Which cubic operators a lower bound can do without

Example 1: Cu(NH₃)₂⁺ with its Cu–N6 bond stretched to 2.30 Å (singlet), in the valence orbitals of 6-31G

Cu(NH₃)₂⁺, bent to 120°, with its Cu–N6 bond stretched from 1.96 to 2.30 Å. Its nuclei are fixed at these points, in Å:
Cu 0 −0.451 −0.1
N2 0 0.673 −1.705
H3 0.946 0.892 −2.018
H4 −0.473 0.221 −2.488
H5 −0.473 1.563 −1.549
N6 0 0.521 1.985
H7 0.946 0.683 2.331
H8 −0.473 1.425 1.985
H9 −0.473 −0.06 2.677
We keep 26 electrons in 20 localized RHF/6-31G valence orbitals, freeze 22 core electrons and leave out everything beyond the span of the intrinsic atomic orbitals (built on a minimal ANO-RCC basis, with no 4p shell on Cu). Filled in Hartree–Fock: 1 = d(Cu), 2 = d′(Cu), 3 = d′′(Cu), 4 = d′′′(Cu), 5 = d′′′′(Cu), 6 = sp(N2), 7 = σ(N2–H3), 8 = σ(N2–H4), 9 = σ(N2–H5), 10 = sp(N6), 11 = σ(N6–H7), 12 = σ(N6–H8), 13 = σ(N6–H9). Empty: 14 = s(Cu), 15 = σ*(N2–H3), 16 = σ*(N2–H4), 17 = σ*(N2–H5), 18 = σ*(N6–H7), 19 = σ*(N6–H8), 20 = σ*(N6–H9).

H is the Hamiltonian in these orbitals, defined by its integrals rounded to doubles, and E₀ is its lowest singlet energy, in this finite basis and not the continuum. Energies are in millihartree, measured from the Hartree–Fock energy, rounded to −1750.83276 hartree. Hartree–Fock means the solution that our iterations reach, which need not be the lowest. Bounds are proved, rounding errors included, and other numbers are only computed. The bounds are rounded outwards, and the windows between them come from the printed numbers. A solve can stop short of its optimum, usually by under 0.1 millihartree, so two solves of the same program can differ slightly.

A lower bound L comes from a semidefinite program that writes H − L as a sum of squares, plus terms that vanish at this electron number and spin. The P, Q and G conditions supply the squares O†O in which O is a sum of terms a_p a_q (P), of terms a†_p a†_q (Q), or of terms a†_p a_q and a constant (G). The T2′ condition supplies (C + u)†(C + u) + (C + v)(C + v)†, whose three-body parts cancel. Here C is a sum of cubic terms a†_p a_q a_r, and u and v are sums of single annihilators. We use the doublet part of T2′, in which C has spin ½ and is a sum of terms E_pq a_r, where E_pq = a†_p↑ a_q↑ + a†_p↓ a_q↓. The dual program minimizes the energy over one- and two-electron density matrices that give the vanishing terms a zero mean and no allowed square a negative one. No real state need have these relaxed density matrices. A square's mean is a quadratic form in its coefficients, so each condition says that this form's matrix has no negative eigenvalue. To write it, we normal-order the terms with respect to Hartree–Fock, and count distinct products of spin-orbital operators as orthonormal.

An upper bound comes from a trial state, for which we try two or more choices of orbitals and starting point, suggested by a rough solve with T2′, and keep the most promising. Apart from the bound, we compute the state's second-order perturbation correction, from a random sample of its terms if there are too many to sum.

A selected-CI trial state of about 1 million determinants in localized orbitals gives E₀ ≤ −144.2, and second-order perturbation theory would lower its energy by less than 0.01. P, Q and G give E₀ ≥ −170.0, so the window between the bounds is 25.8 wide.

The whole T2′ matrix has rows for 20³ = 8000 index triples pqr. It gives E₀ ≥ −144.8, a window of 0.6. We now shrink it. Each round tries removing each of several sets of triples, solves again, and keeps the removal that loses least per triple. We stop after 11 rounds, or sooner if we have lost 40% of the whole matrix's gain or have fewer than four candidates.

We sort the orbitals into classes: d = 1–5 (valence d); f = 6–13 (other filled); e = 14–20 (empty). A pattern such as e†de stands for the terms a†_p a_q a_r with p in e, one of q and r in d and the other in e, and ∗ is any orbital.

Two measures of a set come from the present certificate, before any new solve. Its weight is its share of the squared coefficients of all the cubic terms. Its deletion cost is the mean that the squares would have at the relaxed density matrices, where they now vanish, if we just deleted those terms.

We consider the patterns with at most one ∗. A round's candidates are those that hold between 5% and 60% of the remaining triples, counting as one any that would remove the same triples. We measure them all, or a random 50 if there are more. If there are more than eight, we try the five with the lowest ratio of deletion cost to (triples removed)^1.5, and three others at random.

Round 1, with 8000 triples. We try 8 of the 24 candidates.
set | triples | weight | deletion cost
d†fe | 560 | 0.1% | 0.00
d†f∗ | 1280 | 5.7% | 0.33
d†e∗ | 1155 | 19% | 1.2
f†de | 560 | 1.8% | 0.87
f†d∗ | 1400 | 2.9% | 1.6
e†fe | 784 | 21% | 15.3
∗†df | 1600 | 5.8% | 2.0
∗†de | 1400 | 22% | 2.3
Losses (here and below, from the unrounded bounds), smallest first: d†fe 0.01, f†de 0.02, f†d∗ 0.04, ∗†de 0.04, d†f∗ 0.05, d†e∗ 0.06, ∗†df 0.10, e†fe 0.41.
We remove d†fe, which leaves E₀ ≥ −144.8, a window of 0.6.

Round 2, with 7440 triples. We try 8 of the 25 candidates.
set | triples | weight | deletion cost
d†df | 400 | 4.7% | 0.24
d†d∗ | 875 | 25% | 1.0
d†f∗ | 720 | 5.7% | 0.37
f†d∗ | 1400 | 2.9% | 1.6
f†e∗ | 1848 | 20% | 71.1
e†e∗ | 1617 | 30% | 21.6
∗†df | 1600 | 5.9% | 2.0
∗†de | 1400 | 21% | 2.3
Losses, smallest first: d†d∗ 0.00, d†f∗ 0.03, d†df 0.05, f†d∗ 0.05, ∗†de 0.05, ∗†df 0.12, f†e∗ 2.8, e†e∗ 3.1.
We remove d†d∗, which leaves E₀ ≥ −144.8, a window of 0.6.

Round 3, with 6565 triples. We try 8 of the 22 candidates.
set | triples | weight | deletion cost
f†de | 560 | 1.2% | 0.78
f†d∗ | 1400 | 3.0% | 2.5
f†fe | 896 | 31% | 28.7
f†f∗ | 2048 | 55% | 50.8
e†d∗ | 1225 | 1.5% | 3.0
e†ee | 343 | 20% | 21.3
∗†dd | 375 | 0.0% | 0.30
∗†df | 1200 | 1.8% | 2.8
Losses, smallest first: f†de 0.03, f†d∗ 0.08, ∗†dd 0.09, ∗†df 0.21, e†ee 0.25, e†d∗ 0.27, f†fe 0.72, f†f∗ 4.2.
We remove f†de, which leaves E₀ ≥ −144.8, a window of 0.6.

Round 4, with 6005 triples. We try 8 of the 21 candidates.
set | triples | weight | deletion cost
d†ff | 320 | 0.3% | 0.11
f†fe | 896 | 32% | 29.1
e†df | 560 | 0.0% | 0.34
e†d∗ | 1225 | 1.4% | 2.3
e†ee | 343 | 20% | 21.6
∗†dd | 375 | 0.0% | 0.32
∗†df | 1200 | 1.6% | 2.0
∗†fe | 1680 | 52% | 50.1
Losses, smallest first: d†ff 0.01, ∗†dd 0.10, e†ee 0.25, e†df 0.26, ∗†df 0.32, e†d∗ 0.38, f†fe 0.74, ∗†fe 4.9.
We remove d†ff, which leaves E₀ ≥ −144.8, a window of 0.6.

Round 5, with 5685 triples. We try 8 of the 20 candidates.
set | triples | weight | deletion cost
f†d∗ | 840 | 1.6% | 1.6
f†ff | 512 | 22% | 20.8
f†e∗ | 1288 | 33% | 86.5
e†df | 560 | 0.0% | 0.38
e†d∗ | 1225 | 1.4% | 2.2
e†e∗ | 1617 | 42% | 44.6
∗†dd | 375 | 0.0% | 0.35
∗†df | 1200 | 1.6% | 1.9
Losses, smallest first: f†d∗ 0.06, ∗†dd 0.11, e†df 0.27, f†ff 0.30, ∗†df 0.32, e†d∗ 0.39, f†e∗ 3.4, e†e∗ 3.7.
We remove f†d∗, which leaves E₀ ≥ −144.9, a window of 0.7.

Round 6, with 4845 triples. We try 8 of the 17 candidates.
set | triples | weight | deletion cost
d†ee | 245 | 0.0% | 0.39
f†ff | 512 | 22% | 20.8
f†ee | 392 | 1.1% | 57.4
e†df | 560 | 0.0% | 0.27
e†de | 490 | 0.0% | 0.00
e†d∗ | 1225 | 0.0% | 0.56
e†f∗ | 1792 | 22% | 69.6
e†e∗ | 1617 | 42% | 44.0
Losses, smallest first: e†de 0.01, d†ee 0.16, e†df 0.27, f†ff 0.31, e†d∗ 0.38, f†ee 0.94, e†f∗ 3.0, e†e∗ 3.7.
We remove e†de, which leaves E₀ ≥ −144.9, a window of 0.7.

Round 7, with 4355 triples. We try 8 of the 16 candidates.
set | triples | weight | deletion cost
d†ee | 245 | 0.0% | 0.41
f†e∗ | 1288 | 35% | 90.1
e†df | 560 | 0.0% | 0.23
e†d∗ | 735 | 0.0% | 0.47
e†ff | 448 | 0.9% | 47.0
e†f∗ | 1792 | 21% | 68.6
e†e∗ | 1127 | 43% | 44.9
∗†fe | 1680 | 54% | 52.5
Losses, smallest first: d†ee 0.22, e†df 0.28, e†d∗ 0.38, e†ff 1.2, e†f∗ 3.1, e†e∗ 3.7, f†e∗ 3.9, ∗†fe 5.4.
We remove e†df, which leaves E₀ ≥ −145.2, a window of 1.0.

Round 8, with 3795 triples. We try 8 of the 14 candidates.
set | triples | weight | deletion cost
d†ee | 245 | 0.0% | 0.66
f†f∗ | 1408 | 55% | 57.1
f†ee | 392 | 1.4% | 75.4
f†e∗ | 1288 | 37% | 113
e†ff | 448 | 0.4% | 23.1
e†fe | 784 | 21% | 21.2
e†f∗ | 1232 | 21% | 44.4
∗†fe | 1680 | 56% | 58.2
Losses, smallest first: e†fe 0.55, d†ee 0.65, e†ff 0.98, f†ee 1.6, e†f∗ 2.8, f†f∗ 4.4, f†e∗ 4.5, ∗†fe 5.4.
We remove e†fe, which leaves E₀ ≥ −145.7, a window of 1.5.

Round 9, with 3011 triples. We try 8 of the 11 candidates.
set | triples | weight | deletion cost
d†ee | 245 | 0.0% | 0.42
f†ff | 512 | 0.6% | 0.01
f†f∗ | 1408 | 61% | 75.3
f†e∗ | 1288 | 62% | 143
e†dd | 175 | 0.0% | 0.00
e†ff | 448 | 0.3% | 17.8
e†ee | 343 | 37% | 49.6
∗†ff | 960 | 0.9% | 18.1
Losses, smallest first: e†dd 0.14, f†ff 0.20, d†ee 0.70, e†ff 2.3, e†ee 3.1, ∗†ff 3.3, f†f∗ 6.7, f†e∗ 10.8.
We remove f†ff, which leaves E₀ ≥ −145.9, a window of 1.7.

Round 10, with 2499 triples.
set | triples | weight | deletion cost
d†ee | 245 | 0.0% | 0.73
f†fe | 896 | 62% | 76.6
f†ee | 392 | 1.0% | 66.2
f†e∗ | 1288 | 63% | 143
e†dd | 175 | 0.0% | 0.26
e†ff | 448 | 0.3% | 17.2
e†ee | 343 | 37% | 50.0
∗†ee | 980 | 38% | 117
Losses, smallest first: e†dd 0.14, d†ee 0.74, e†ff 3.1, e†ee 3.4, f†ee 3.8, f†fe 6.5, ∗†ee 6.7, f†e∗ 11.6.
We remove e†dd, which leaves E₀ ≥ −146.1, a window of 1.9.

Round 11, with 2324 triples.
set | triples | weight | deletion cost
d†ee | 245 | 0.0% | 1.0
f†fe | 896 | 61% | 72.8
f†ee | 392 | 1.1% | 65.6
f†e∗ | 1288 | 62% | 139
e†ff | 448 | 0.3% | 17.6
e†ee | 343 | 37% | 47.8
∗†ee | 980 | 38% | 114
Losses, smallest first: d†ee 0.71, e†ff 3.1, e†ee 3.5, f†ee 3.8, f†fe 6.5, ∗†ee 7.0, f†e∗ 11.8.
We remove d†ee, which leaves E₀ ≥ −146.8, a window of 2.6.

Of the 25.2 that the whole matrix gains over P, Q and G, 47% of the triples keep 98% and 26% of the triples keep 92%.

Example 2: hydrazoic acid, in 6-31G

The definitions and methods carry over from above, with every symbol now referring to this example.

Hydrazoic acid (HN₃, SMILES N=[N+]=[N-], with its heavy atoms numbered from the left). Its nuclei are fixed at these points, in Å:
N1 0.136 −1.073 0
N2 −0.043 0.1 0
N3 −0.003 1.22 0
H −0.623 −1.731 0
We keep 16 electrons in 26 localized RHF/6-31G orbitals, and freeze 6 core electrons. Filled in Hartree–Fock: 1 = sp(N1), 2 = σ(N1–N2), 3 = πz(N1–N2), 4 = σ(N1–H), 5 = σ(N2–N3), 6 = π(N2–N3), 7 = πz(N2–N3), 8 = sp(N3). Empty: 9 = σ*(N1–N2), 10 = πz*(N1–N2–N3), 11 = σ*(N1–H), 12 = π*(N2–N3), 13 = σ*(N2–N3). Outer (empty, and beyond the valence shells): 14–17 = s, px, py, pz on N1; 18–21 = s, px, py, pz on N2; 22–25 = s, px, py, pz on N3; 26 = s on H.

Energies are in millihartree, measured from the Hartree–Fock energy, rounded to −163.72361 hartree.

A selected-CI trial state of about 1 million determinants in localized orbitals gives E₀ ≤ −366.7, and second-order perturbation theory would lower its energy by 3.8. P, Q and G give E₀ ≥ −474.5, so the window between the bounds is 107.8 wide.

The whole T2′ matrix has rows for 26³ = 17576 index triples pqr. It gives E₀ ≥ −374.7, a window of 8.0. We now shrink it.

We sort the orbitals into classes: n = 1, 8 (filled, on one atom); f = 2–7 (other filled); e = 9–13 (empty valence); o = 14–26 (outer). A pattern such as o†no stands for the terms a†_p a_q a_r with p in o, one of q and r in n and the other in o, and ∗ is any orbital.

We consider the patterns with at most one ∗.

Round 1, with 17576 triples. We try 8 of the 22 candidates.
set | triples | weight | deletion cost
f†o∗ | 3042 | 2.4% | 34.1
e†o∗ | 2535 | 9.4% | 13.9
o†fo | 2028 | 15% | 4.1
o†eo | 1690 | 15% | 3.0
o†oo | 2197 | 4.0% | 0.57
o†o∗ | 6591 | 46% | 12.4
∗†fe | 1560 | 14% | 24.4
∗†oo | 4394 | 4.6% | 12.7
Losses (here and below, from the unrounded bounds), smallest first: o†oo 0.29, o†eo 1.5, o†fo 1.8, e†o∗ 2.3, ∗†oo 2.3, f†o∗ 5.3, o†o∗ 7.9, ∗†fe 14.7.
We remove o†oo, which leaves E₀ ≥ −375.0, a window of 8.3.

Round 2, with 15379 triples. We try 8 of the 25 candidates.
set | triples | weight | deletion cost
e†fo | 780 | 3.9% | 4.2
e†oo | 845 | 0.3% | 0.93
o†n∗ | 1300 | 14% | 31.1
o†fo | 2028 | 18% | 5.0
o†eo | 1690 | 15% | 3.5
o†o∗ | 4394 | 46% | 12.7
∗†fe | 1560 | 15% | 25.6
∗†fo | 4056 | 23% | 11.4
Losses, smallest first: e†oo 0.35, e†fo 0.47, o†eo 1.5, o†fo 2.6, ∗†fo 5.3, o†o∗ 7.6, o†n∗ 8.1, ∗†fe 15.6.
We remove e†oo, which leaves E₀ ≥ −375.3, a window of 8.6.

Round 3, with 14534 triples. We try 8 of the 24 candidates.
set | triples | weight | deletion cost
f†fo | 936 | 0.9% | 1.5
f†eo | 780 | 0.3% | 15.1
e†e∗ | 1175 | 13% | 19.2
o†fe | 780 | 2.1% | 4.1
o†fo | 2028 | 18% | 5.3
o†eo | 1690 | 15% | 3.4
o†o∗ | 4394 | 46% | 12.9
∗†fo | 4056 | 23% | 10.8
Losses, smallest first: f†fo 0.33, o†eo 1.5, o†fo 2.8, f†eo 3.4, o†fe 4.9, ∗†fo 5.5, o†o∗ 7.9, e†e∗ 10.1.
We remove f†fo, which leaves E₀ ≥ −375.6, a window of 8.9.

Round 4, with 13598 triples. We try 8 of the 23 candidates.
set | triples | weight | deletion cost
f†e∗ | 1410 | 9.1% | 101
e†e∗ | 1175 | 12% | 18.0
o†n∗ | 1300 | 15% | 31.8
o†fo | 2028 | 20% | 5.2
o†eo | 1690 | 13% | 2.5
o†e∗ | 3055 | 19% | 8.9
o†o∗ | 4394 | 47% | 12.9
∗†fo | 3120 | 24% | 9.0
Losses, smallest first: o†eo 1.7, o†fo 4.2, ∗†fo 5.2, o†n∗ 9.7, o†e∗ 9.8, e†e∗ 10.4, o†o∗ 10.4, f†e∗ 13.5.
We remove o†eo, which leaves E₀ ≥ −377.3, a window of 10.6.

Round 5, with 11908 triples. We try 8 of the 27 candidates.
set | triples | weight | deletion cost
f†eo | 780 | 0.2% | 8.3
e†eo | 650 | 0.8% | 1.2
e†o∗ | 1690 | 7.9% | 5.5
o†no | 676 | 18% | 5.2
o†fo | 2028 | 28% | 7.7
o†e∗ | 1365 | 5.4% | 6.5
∗†fo | 3120 | 33% | 12.9
∗†oo | 1352 | 0.1% | 4.7
Losses, smallest first: e†eo 1.1, ∗†oo 1.8, o†no 2.2, e†o∗ 3.0, f†eo 3.4, o†fo 5.5, ∗†fo 7.7, o†e∗ 8.1.
We remove ∗†oo, which leaves E₀ ≥ −379.1, a window of 12.4.

Round 6, with 10556 triples. We try 8 of the 26 candidates.
set | triples | weight | deletion cost
f†n∗ | 600 | 4.3% | 8.2
e†eo | 650 | 0.7% | 0.77
e†o∗ | 1690 | 8.3% | 5.8
o†fo | 2028 | 34% | 10.6
o†o∗ | 2704 | 50% | 17.5
∗†no | 1352 | 18% | 6.6
∗†fo | 3120 | 40% | 17.3
∗†eo | 1690 | 0.8% | 8.9
Losses, smallest first: e†eo 0.95, f†n∗ 2.7, e†o∗ 3.3, ∗†eo 4.7, ∗†no 4.8, o†fo 8.4, ∗†fo 11.9, o†o∗ 14.5.
We remove e†eo, which leaves E₀ ≥ −380.0, a window of 13.3.

Round 7, with 9906 triples. We try 8 of the 27 candidates.
set | triples | weight | deletion cost
o†fo | 2028 | 34% | 11.2
o†e∗ | 1365 | 5.6% | 7.6
o†o∗ | 2704 | 49% | 18.0
∗†no | 1352 | 18% | 7.1
∗†ff | 936 | 9.3% | 124
∗†fo | 3120 | 39% | 17.9
∗†ee | 650 | 4.1% | 44.8
∗†eo | 1040 | 0.1% | 7.7
Losses, smallest first: ∗†eo 3.7, ∗†no 4.9, o†fo 8.6, o†e∗ 9.4, ∗†ee 10.4, ∗†fo 12.2, o†o∗ 14.7, ∗†ff 20.0.
We remove ∗†eo, which leaves E₀ ≥ −383.8, a window of 17.1.

Round 8, with 8866 triples. We try 8 of the 24 candidates.
set | triples | weight | deletion cost
f†e∗ | 630 | 5.0% | 30.0
o†fo | 2028 | 31% | 10.4
o†f∗ | 3588 | 35% | 62.7
o†e∗ | 1365 | 6.4% | 8.2
o†o∗ | 2704 | 44% | 16.4
∗†ne | 520 | 4.8% | 9.8
∗†no | 1352 | 17% | 6.9
∗†fo | 3120 | 39% | 18.1
Losses, smallest first: ∗†no 5.6, ∗†ne 7.1, o†fo 8.7, o†e∗ 10.8, f†e∗ 11.6, o†o∗ 14.4, ∗†fo 14.7, o†f∗ 37.9.
We remove ∗†no, which leaves E₀ ≥ −389.4, a window of 22.7.

Round 9, with 7514 triples. We try 8 of the 18 candidates.
set | triples | weight | deletion cost
n†f∗ | 552 | 7.9% | 10.4
e†fo | 780 | 9.5% | 5.8
e†e∗ | 525 | 14% | 26.1
o†fe | 780 | 3.9% | 5.3
o†fo | 2028 | 39% | 13.1
o†e∗ | 1365 | 7.4% | 8.4
∗†fo | 3120 | 49% | 22.3
∗†ee | 650 | 3.8% | 24.4
Losses, smallest first: n†f∗ 4.2, e†fo 5.1, o†fe 8.3, ∗†ee 8.9, e†e∗ 10.9, o†e∗ 10.9, o†fo 11.5, ∗†fo 20.2.
We remove o†fo, which leaves E₀ ≥ −400.9, a window of 34.2.

Round 10, with 5486 triples. We try 8 of the 23 candidates.
set | triples | weight | deletion cost
n†fo | 312 | 0.5% | 0.23
f†e∗ | 630 | 11% | 18.2
e†e∗ | 525 | 18% | 18.3
o†fe | 780 | 6.2% | 4.0
o†ee | 325 | 4.1% | 1.1
o†e∗ | 1365 | 13% | 6.9
∗†fe | 1560 | 30% | 25.8
∗†fo | 1092 | 25% | 7.5
Losses, smallest first: n†fo 0.39, o†ee 1.5, o†fe 8.1, ∗†fo 8.7, f†e∗ 9.2, e†e∗ 9.9, o†e∗ 10.7, ∗†fe 23.1.
We remove n†fo, which leaves E₀ ≥ −401.3, a window of 34.6.

Round 11, with 5174 triples. We try 8 of the 21 candidates.
set | triples | weight | deletion cost
f†f∗ | 720 | 27% | 18.4
e†fo | 780 | 25% | 7.2
o†nf | 312 | 0.7% | 16.7
o†ne | 260 | 2.3% | 1.5
o†fe | 780 | 6.3% | 4.0
o†ee | 325 | 4.2% | 1.1
o†e∗ | 1365 | 13% | 6.9
∗†fe | 1560 | 31% | 25.7
Losses, smallest first: o†ee 1.5, o†ne 3.1, o†fe 8.1, e†fo 8.3, o†e∗ 10.9, o†nf 14.2, f†f∗ 16.3, ∗†fe 23.1.
We remove o†ee, which leaves E₀ ≥ −402.8, a window of 36.1.

Of the 99.8 that the whole matrix gains over P, Q and G, 68% of the triples keep 97%, 50% of the triples keep 91% and 28% of the triples keep 72%.

Example 3: Cu(CH₃)₃ with its Cu–C2, Cu–C6 and Cu–C10 bonds stretched to 3.25 Å (singlet), in the valence orbitals of 6-31G

The definitions and methods carry over from above, with every symbol now referring to this example.

Cu(CH₃)₃, trigonal planar at the metal, with its Cu–C2, Cu–C6 and Cu–C10 bonds stretched from 1.91 to 3.25 Å. Its nuclei are fixed at these points, in Å:
Cu 0 0 0
C2 1.625 0 2.815
H3 1.813 1.034 3.14
H4 1.038 −0.517 3.588
H5 2.588 −0.517 2.693
C6 1.625 0 −2.815
H7 1.813 1.034 −3.14
H8 2.588 −0.517 −2.693
H9 1.038 −0.517 −3.588
C10 −3.25 0 0
H11 −3.626 1.034 0
H12 −3.626 −0.517 −0.895
H13 −3.626 −0.517 0.895
We keep 32 electrons in 27 localized RHF/6-31G valence orbitals, freeze 24 core electrons and leave out everything beyond the span of the intrinsic atomic orbitals (built on a minimal ANO-RCC basis, with no 4p shell on Cu). Filled in Hartree–Fock: 1 = dz²(Cu), 2 = dyz(Cu), 3 = dxy(Cu), 4 = dx²−y²(Cu), 5 = dxz(Cu), 6 = σ(C2–Cu–C6), 7 = σ(Cu–C10), 8 = σ(C2–H3), 9 = σ(C2–H4), 10 = σ(C2–H5), 11 = σ(C6–H7), 12 = σ(C6–H8), 13 = σ(C6–H9), 14 = σ(C10–H11), 15 = σ(C10–H12), 16 = σ(C10–H13). Empty: 17 = σ*(Cu–C10), 18 = σ*(C2–H3), 19 = σ*(C2–H4), 20 = σ*(C2–H5), 21 = p(C2) − p(C6), 22 = σ*(C6–H7), 23 = σ*(C6–H8), 24 = σ*(C6–H9), 25 = σ*(C10–H11), 26 = σ*(C10–H12), 27 = σ*(C10–H13).

Energies are in millihartree, measured from the Hartree–Fock energy, rounded to −1756.94923 hartree.

A selected-CI trial state of about 1 million determinants in localized orbitals gives E₀ ≤ −364.4, and second-order perturbation theory would lower its energy by 0.78. P, Q and G give E₀ ≥ −448.2, so the window between the bounds is 83.8 wide.

The whole T2′ matrix has rows for 27³ = 19683 index triples pqr. It gives E₀ ≥ −372.5, a window of 8.1. We now shrink it.

We sort the orbitals into classes: d = 1–5 (valence d); f = 6–16 (other filled); e = 17–27 (empty). A pattern such as e†de stands for the terms a†_p a_q a_r with p in e, one of q and r in d and the other in e, and ∗ is any orbital.

We consider the patterns with at most one ∗.

Round 1, with 19683 triples. We try 8 of the 25 candidates.
set | triples | weight | deletion cost
d†d∗ | 1225 | 9.1% | 4.8
d†fe | 1210 | 0.5% | 2.1
d†f∗ | 2365 | 5.9% | 8.1
d†e∗ | 2365 | 3.0% | 8.8
f†ee | 1331 | 1.1% | 70.9
e†d∗ | 2695 | 3.4% | 19.3
e†f∗ | 5203 | 26% | 155
∗†de | 2970 | 6.8% | 18.6
Losses (here and below, from the unrounded bounds), smallest first: d†d∗ 0.07, d†fe 0.48, d†f∗ 0.69, d†e∗ 0.84, ∗†de 0.88, e†d∗ 1.6, f†ee 6.3, e†f∗ 24.6.
We remove d†d∗, which leaves E₀ ≥ −372.5, a window of 8.1.

Round 2, with 18458 triples. We try 8 of the 24 candidates.
set | triples | weight | deletion cost
d†fe | 1210 | 0.2% | 1.0
d†f∗ | 1815 | 0.6% | 2.6
d†e∗ | 1815 | 0.3% | 3.4
f†df | 1210 | 2.0% | 6.6
f†d∗ | 2695 | 2.6% | 11.7
f†f∗ | 5203 | 47% | 198
e†d∗ | 2695 | 2.3% | 14.3
e†ee | 1331 | 18% | 72.0
Losses, smallest first: f†df 0.31, d†fe 0.51, d†f∗ 0.69, f†d∗ 0.72, d†e∗ 0.84, e†d∗ 1.7, e†ee 5.3, f†f∗ 21.9.
We remove f†df, which leaves E₀ ≥ −372.8, a window of 8.4.

Round 3, with 17248 triples. We try 8 of the 22 candidates.
set | triples | weight | deletion cost
f†de | 1210 | 0.3% | 1.3
f†d∗ | 1485 | 0.3% | 1.4
f†ff | 1331 | 22% | 97.4
f†f∗ | 3993 | 47% | 202
e†de | 1210 | 0.1% | 0.58
e†d∗ | 2695 | 0.1% | 3.1
e†e∗ | 5203 | 50% | 247
∗†de | 2420 | 0.4% | 1.8
Losses, smallest first: e†de 0.53, f†de 0.54, f†d∗ 0.60, ∗†de 1.0, e†d∗ 1.7, f†ff 4.7, f†f∗ 21.6, e†e∗ 25.9.
We remove f†d∗, which leaves E₀ ≥ −373.4, a window of 9.0.

Round 4, with 15763 triples. We try 8 of the 19 candidates.
set | triples | weight | deletion cost
d†fe | 1210 | 0.3% | 2.0
d†f∗ | 1815 | 0.8% | 3.5
d†e∗ | 1815 | 0.4% | 4.4
f†f∗ | 3993 | 48% | 200
e†de | 1210 | 0.1% | 1.3
e†d∗ | 2695 | 0.2% | 3.5
e†ff | 1331 | 0.8% | 68.9
∗†fe | 6534 | 55% | 270
Losses, smallest first: e†de 0.46, d†fe 0.59, d†f∗ 0.87, d†e∗ 0.92, e†d∗ 2.0, e†ff 6.9, f†f∗ 21.2, ∗†fe 29.6.
We remove e†de, which leaves E₀ ≥ −373.9, a window of 9.5.

Round 5, with 14553 triples. We try 8 of the 18 candidates.
set | triples | weight | deletion cost
d†fe | 1210 | 0.5% | 1.6
d†f∗ | 1815 | 0.9% | 2.6
d†e∗ | 1815 | 0.5% | 3.2
e†df | 1210 | 0.0% | 2.0
e†d∗ | 1485 | 0.0% | 2.1
e†fe | 2662 | 33% | 164
e†ee | 1331 | 18% | 58.2
∗†fe | 6534 | 55% | 233
Losses, smallest first: d†fe 1.0, d†f∗ 1.3, d†e∗ 1.3, e†df 1.5, e†d∗ 1.6, e†ee 5.2, e†fe 12.1, ∗†fe 29.8.
We remove d†f∗, which leaves E₀ ≥ −375.2, a window of 10.8.

Round 6, with 12738 triples. We try 8 of the 15 candidates.
set | triples | weight | deletion cost
f†f∗ | 3993 | 47% | 150
f†e∗ | 3993 | 25% | 123
e†df | 1210 | 0.0% | 1.9
e†d∗ | 1485 | 0.0% | 2.0
e†f∗ | 5203 | 33% | 182
e†e∗ | 3993 | 51% | 168
∗†ff | 2662 | 24% | 141
∗†fe | 5324 | 56% | 185
Losses, smallest first: e†df 1.4, e†d∗ 1.5, ∗†ff 14.0, f†e∗ 15.7, f†f∗ 21.2, e†f∗ 25.2, e†e∗ 25.2, ∗†fe 28.8.
We remove e†d∗, which leaves E₀ ≥ −376.7, a window of 12.3.

Round 7, with 11253 triples. We try 8 of the 14 candidates.
set | triples | weight | deletion cost
d†ee | 605 | 0.0% | 1.1
f†fe | 2662 | 29% | 101
f†ee | 1331 | 0.8% | 51.1
e†fe | 2662 | 28% | 71.5
e†f∗ | 3993 | 28% | 128
e†ee | 1331 | 24% | 74.3
e†e∗ | 3993 | 52% | 143
∗†fe | 5324 | 56% | 163
Losses, smallest first: d†ee 1.1, e†ee 5.3, f†ee 6.5, f†fe 8.8, e†fe 11.2, e†f∗ 23.8, e†e∗ 24.6, ∗†fe 28.2.
We remove d†ee, which leaves E₀ ≥ −377.8, a window of 13.4.

Round 8, with 10648 triples. We try 8 of the 13 candidates.
set | triples | weight | deletion cost
f†fe | 2662 | 28% | 83.1
f†ee | 1331 | 0.7% | 43.7
f†e∗ | 3993 | 28% | 123
e†ff | 1331 | 0.8% | 54.5
e†fe | 2662 | 29% | 68.7
e†f∗ | 3993 | 30% | 123
e†e∗ | 3993 | 53% | 126
∗†fe | 5324 | 57% | 143
Losses, smallest first: f†ee 6.2, e†ff 6.2, f†fe 8.8, e†fe 11.1, f†e∗ 16.3, e†f∗ 23.6, e†e∗ 24.1, ∗†fe 28.1.
We remove f†fe, which leaves E₀ ≥ −386.5, a window of 22.1.

Round 9, with 7986 triples. We try 8 of the 9 candidates.
set | triples | weight | deletion cost
f†ff | 1331 | 34% | 65.4
f†ee | 1331 | 0.4% | 20.4
e†ff | 1331 | 1.2% | 65.1
e†fe | 2662 | 62% | 105
e†f∗ | 3993 | 63% | 170
e†ee | 1331 | 3.0% | 7.3
e†e∗ | 3993 | 65% | 111
∗†ee | 2662 | 3.5% | 28.2
Losses, smallest first: e†ee 5.4, f†ee 7.4, e†ff 9.4, f†ff 12.2, ∗†ee 13.5, e†fe 19.3, e†e∗ 34.4, e†f∗ 37.8.
We remove e†ee, which leaves E₀ ≥ −391.9, a window of 27.5.

Round 10, with 6655 triples.
set | triples | weight | deletion cost
f†ff | 1331 | 31% | 56.6
f†ee | 1331 | 0.5% | 21.2
e†ff | 1331 | 1.2% | 65.4
e†fe | 2662 | 68% | 90.7
∗†ff | 2662 | 32% | 122
Losses, smallest first: f†ee 8.1, f†ff 12.4, e†ff 12.4, ∗†ff 21.7, e†fe 29.0.
We remove f†ee, which leaves E₀ ≥ −400.0, a window of 35.6.

Round 11, with 5324 triples.
set | triples | weight | deletion cost
f†ff | 1331 | 40% | 38.5
e†ff | 1331 | 2.1% | 78.8
e†fe | 2662 | 58% | 44.8
∗†ff | 2662 | 42% | 115
Losses, smallest first: f†ff 13.2, e†ff 25.3, e†fe 26.4, ∗†ff 33.2.
We remove f†ff, which leaves E₀ ≥ −413.2, a window of 48.8.

Of the 75.7 that the whole matrix gains over P, Q and G, 74% of the triples keep 98%, 54% of the triples keep 93% and 20% of the triples keep 46%.